A conformal image of the disc, of degree 3

The region is the image of |z| < 1 under f = z + z²/2 + 2z³/9. Bound the lowest eigenvalue λ of the continuum −∇² with a hard wall.

Bounds are rounded outwards (lower ones down, upper ones up). Gaps and percentages come from the printed bounds.

Here f′ = 1 + z + 2z²/3. As (1 − z)f′ = 1 − z²/3 − 2z³/3 has a positive real part, f is close-to-convex and so one-to-one (Kaplan). Pulled back to the disc, with z = r exp(iθ), the problem is −∇²ψ = λ|f′|²ψ. The area is π(1 + 1/2 + 4/27) ≤ 1.64815π, so with j = 2.4048255…, Faber–Krahn gives λ ≥ j²/1.64815 ≥ 3.508. The trial state 1 − r² gives λ ≤ 1/(1/6 + 1/24 + 1/135) ≤ 4.636. The torsion function solves −∇²w₁ = |f′|² term by term:

source | term of w₁ | ∫source×w₁/π
1 | (1 − r²)/4 | 19/108
r² | (1 − r⁴)/16 | 527/8640
4r⁴/9 | (1 − r⁶)/81 | 0.01388
2r × cos θ | (r − r³)/4 × cos θ | 1/18
4r³/3 × cos θ | (r − r⁵)/18 × cos θ | 61/3240
4r²/3 × cos 2θ | (r² − r⁴)/9 × cos 2θ | 1/162

The last column adds up to m₁ ≤ 0.33136. The disc with the same torsional rigidity πm₁ has a lower level (Kohler-Jobin), so λ ≥ j²/√(8m₁) ≥ 3.5519. Iterate −∇²wₙ₊₁ = |f′|²wₙ exactly, with mₙ = ∫|f′|²wₙ/π and m₀ = area/π. Then wₙ has the energy m₂ₙ₋₁/m₂ₙ, an upper bound, and the variance m₂ₙ₋₂/m₂ₙ − (m₂ₙ₋₁/m₂ₙ)². From below, Payne–Rayner's (∫ψ)² ≥ (4π/λ)∫ψ² gives λ²ⁿ⁺¹ ≥ 4/m₂ₙ, and Temple can use λ₂ ≥ 7.01, twice Faber–Krahn's bound (Krahn–Szegő).

n | m₂ₙ₋₁ | m₂ₙ | variance | Payne–Rayner | Temple | upper | Temple's gap/upper | time so far
1 | 0.3313543 | 0.08912022 | 4.67 | 3.5538 | 2.299 | 3.719 | 38% | 1 ms
2 | 0.02474016 | 0.006904032 | 0.067 | 3.5693 | 3.563 | 3.5835 | 0.57% | 5 ms
3 | 0.001928538 | 0.0005388124 | 0.0025 | 3.5722 | 3.57851 | 3.57924 | 0.020% | 10 ms

The best mixtures of the first two, three and four iterates put λ in [3.5703, 3.5799], [3.579026, 3.579065] and [3.579060, 3.579061]. Against the last upper bound, Faber–Krahn is 2.0% too low, and Kohler-Jobin 0.76%.